A Coulomb centre in an anisotropic trap

(a) A particle in three dimensions has H = p₁² + p₂² + (4/9)p₃² − 4/r + x² + y²/16 + z²/4, with ħ = 1 and momenta p₁, p₂, p₃ along x, y, z. Enclose its lowest energy E₀.
(b) As in (a), with H = p₁² + p₂² + (4/9)p₃² − 4/r + x² + 4y² + z²/4.

Bounds are rounded outwards (lower ones down, upper ones up). Gaps and percentages come from the rounded numbers as printed.

(a) Split the coefficient of pᵢ² as sᵢ² + tᵢ². Expanding Σ‖(sᵢ∂ᵢ + κxᵢ/r)ψ‖² ≥ 0 gives Σsᵢ²pᵢ² ≥ (κ/r)Σsᵢ(1 − xᵢ²/r²) − κ², and the last sum is at least that of the two smallest sᵢ, so κ can be set to cancel the Coulomb term. The rest of each kinetic term goes to the trap, as t²p² + w²x² ≥ tw.

All of the kinetic energy: s = (1, 1, 2/3) needs κ = 4/(2/3 + 1) = 12/5, so E₀ ≥ −144/25 = −5.76.

A share for each axis: s = (24/25, 24/25, 2/3) leaves t = (7/25, 7/25, 0), and needs κ = 4/(2/3 + 24/25) = 150/61, so E₀ ≥ −22500/3721 + 7/25 + 7/100 > −5.70.

A radial state sees the averages over the axes, (22/27)(−∇² + V) with V = 189r²/352 − 54/(11r); call the bracket's lowest level ε. The state ψ = e^(−ar) has ⟨rⁿ⁺¹⟩/⟨rⁿ⟩ = (n + 3)/(2a), and kinetic energy a². So ⟨−∇² + V⟩ = a² + 567/(352a²) − 54a/11, which has a minimum near a = 2.55, and a = 5/2 gives ε ≤ 25/4 + 567/2200 − 135/11 = −1153/200 < −5.76. Hence, from the unrounded value, E₀ ≤ (22/27)ε ≤ −12683/2700 < −4.69.

So −5.70 ≤ E₀ ≤ −4.69, a gap of 18% of the kinetic energy (5.50). Numerically (uncertified) E₀ ≈ −4.935. On the same scale the lower bounds −5.76 and −5.70 miss it by 15% and 14%, and the upper by 4.5%.

(b) All of the kinetic energy: s = (1, 1, 2/3) needs κ = 4/(2/3 + 1) = 12/5, so E₀ ≥ −144/25 = −5.76.

One share for all axes: s = (24/25, 24/25, 16/25) leaves t = (7/25, 7/25, 14/75), and needs κ = 4/(16/25 + 24/25) = 5/2, so E₀ ≥ −25/4 + 7/25 + 14/25 + 7/75 = −319/60 > −5.32.

A share for each axis: s = (12/13, 12/13, 2/3) leaves t = (5/13, 5/13, 0), and needs κ = 4/(2/3 + 12/13) = 78/31, so E₀ ≥ −6084/961 + 5/13 + 10/13 > −5.18.

A radial state sees the averages over the axes, (22/27)(−∇² + V) with V = 189r²/88 − 54/(11r); call the bracket's lowest level ε. The state ψ = e^(−ar) has ⟨rⁿ⁺¹⟩/⟨rⁿ⟩ = (n + 3)/(2a), and kinetic energy a². So ⟨−∇² + V⟩ = a² + 567/(88a²) − 54a/11, which has a minimum near a = 2.76, and a = 8/3 gives ε ≤ 64/9 + 5103/5632 − 144/11 < −5.07. Hence, from the unrounded value, E₀ ≤ (22/27)ε ≤ −257177/62208 < −4.13.

So −5.18 ≤ E₀ ≤ −4.13, a gap of 17% of the kinetic energy (6.30). Numerically (uncertified) E₀ ≈ −4.390. On the same scale the lower bounds −5.76, −5.32 and −5.18 miss it by 22%, 15% and 13%, and the upper by 4.1%.